Ground-state positivity for an Ising model with transverse fields on some sites on a star with three arms

Each site has a spin ½ with Pauli matrices X, Y, Z, and a string is a product of these. Without a trial state, bound ⟨O⟩ from below in every ground state, for
  (a) H = Z₁Z₂ + Z₁Z₃ + Z₁Z₄ − X₁ − 2X₂ − X₄
    O = X₂
  (b) H = 2Z₁Z₂ + 2Z₁Z₃ + 2Z₁Z₄ − X₁ − 2X₂ − 2X₄
    O = X₄
  (c) H = −Z₁Z₂ − 2Z₁Z₃ − Z₁Z₄ − X₁ − 2X₂
    O = X₂
  (d) H = Z₁Z₂ + Z₁Z₃ − 2Z₁Z₄ − 2X₁ − X₄
    O = −Z₁Z₃

Lower bounds are rounded down. Percentages come from the rounded numbers as printed.

(a) No operator A can lower a ground state's energy E₀, so ⟨A†[H, A]⟩ = ⟨A†(H − E₀)A⟩ ≥ 0. Write Re for the Hermitian part. A commutator with H has mean 0 in any eigenstate. Take
  A₁ = 5Z₂ − 4iY₂ − Z₁
    [H, A₁] = −8Z₁X₂ − 16Z₂ − 2iY₁ + 20iY₂
    Re(A₁†[H, A₁]) = −160 − 16Z₁Z₂ + 2X₁ + 172X₂ + 8Y₁Y₂
  i[H, Z₁Y₂]/2 = X₂ − Y₁Y₂ + 2Z₁Z₂, whose mean is 0
Let W = Re(A₁†[H, A₁]) + 8(i[H, Z₁Y₂]/2), and compare it with O term by term:
operator | coefficient in W | in 180·O
X₂ | 172 + 8 = 180 | 180
Z₁Z₂ | −16 + 8·2 = 0 | 0
X₁ | 2 | 0
Y₁Y₂ | 8 + 8·(−1) = 0 | 0
1 | −160 | 0
So 180·O = W + 160 − 2X₁. As ⟨W⟩ ≥ 0 and no string's mean exceeds 1 in size, ⟨O⟩ ≥ (160 − 2)/180 = 79/90 ≥ 0.8777.

Numerically (uncertified) the least mean is 0.917, of which the bound proves 96%.

(b) Take
  A₁ = 4Y₄ + 8iZ₄ − iZ₁X₄
    [H, A₁] = −16iZ₁X₄ − 28Y₄ + 2Y₁X₄ − 16iZ₄
    Re(A₁†[H, A₁]) = −224 − 36Z₁Z₄ + 2X₁ + 288X₄ + 16Y₁Y₄
  i[H, Z₁Y₄]/2 = 2X₄ − Y₁Y₄ + 2Z₁Z₄, whose mean is 0
Let W = Re(A₁†[H, A₁]) + 16(i[H, Z₁Y₄]/2):
operator | in W | in 320·O
X₄ | 288 + 16·2 = 320 | 320
Z₁Z₄ | −36 + 16·2 = −4 | 0
X₁ | 2 | 0
Y₁Y₄ | 16 + 16·(−1) = 0 | 0
1 | −224 | 0
So 320·O = W + 224 + 4Z₁Z₄ − 2X₁. Thus ⟨O⟩ ≥ (224 − 4 − 2)/320 = 109/160 ≥ 0.6812.

Numerically the least mean is 0.724, of which the bound proves 94%.

(c) Take
  A₁ = 5Z₂ − 4iY₂ + Z₁
    [H, A₁] = 8Z₁X₂ − 16Z₂ + 2iY₁ + 20iY₂
    Re(A₁†[H, A₁]) = −160 + 16Z₁Z₂ + 2X₁ + 172X₂ − 8Y₁Y₂
  i[H, Z₁Y₂]/2 = −X₂ − Y₁Y₂ + 2Z₁Z₂, whose mean is 0
Let W = Re(A₁†[H, A₁]) − 8(i[H, Z₁Y₂]/2):
operator | in W | in 180·O
X₂ | 172 − 8·(−1) = 180 | 180
Z₁Z₂ | 16 − 8·2 = 0 | 0
X₁ | 2 | 0
Y₁Y₂ | −8 − 8·(−1) = 0 | 0
1 | −160 | 0
So 180·O = W + 160 − 2X₁. Thus ⟨O⟩ ≥ (160 − 2)/180 = 79/90 ≥ 0.8777.

Numerically the least mean is 0.902, of which the bound proves 97%.

(d) Squares have nonnegative means in any state. Take
  A₁ = 7X₃ − 3iZ₁Y₃
    [H, A₁] = 14iZ₁Y₃ − 6X₃ + 12Y₁Y₃
    Re(A₁†[H, A₁]) = −84 − 116Z₁Z₃ + 36X₁
  A₂ = 10 + 5Z₁Z₃ − 9X₁
    A₂² = 206 + 100Z₁Z₃ − 180X₁
Let W = 5Re(A₁†[H, A₁]) + A₂²:
operator | in W | in 480·O
Z₁Z₃ | 5·(−116) + 100 = −480 | −480
X₁ | 5·36 − 180 = 0 | 0
1 | 5·(−84) + 206 = −214 | 0
So 480·O = W + 214. As ⟨W⟩ ≥ 0, ⟨O⟩ ≥ 107/240 ≥ 0.4458.

Numerically the least mean is 0.846, of which the bound proves 53%.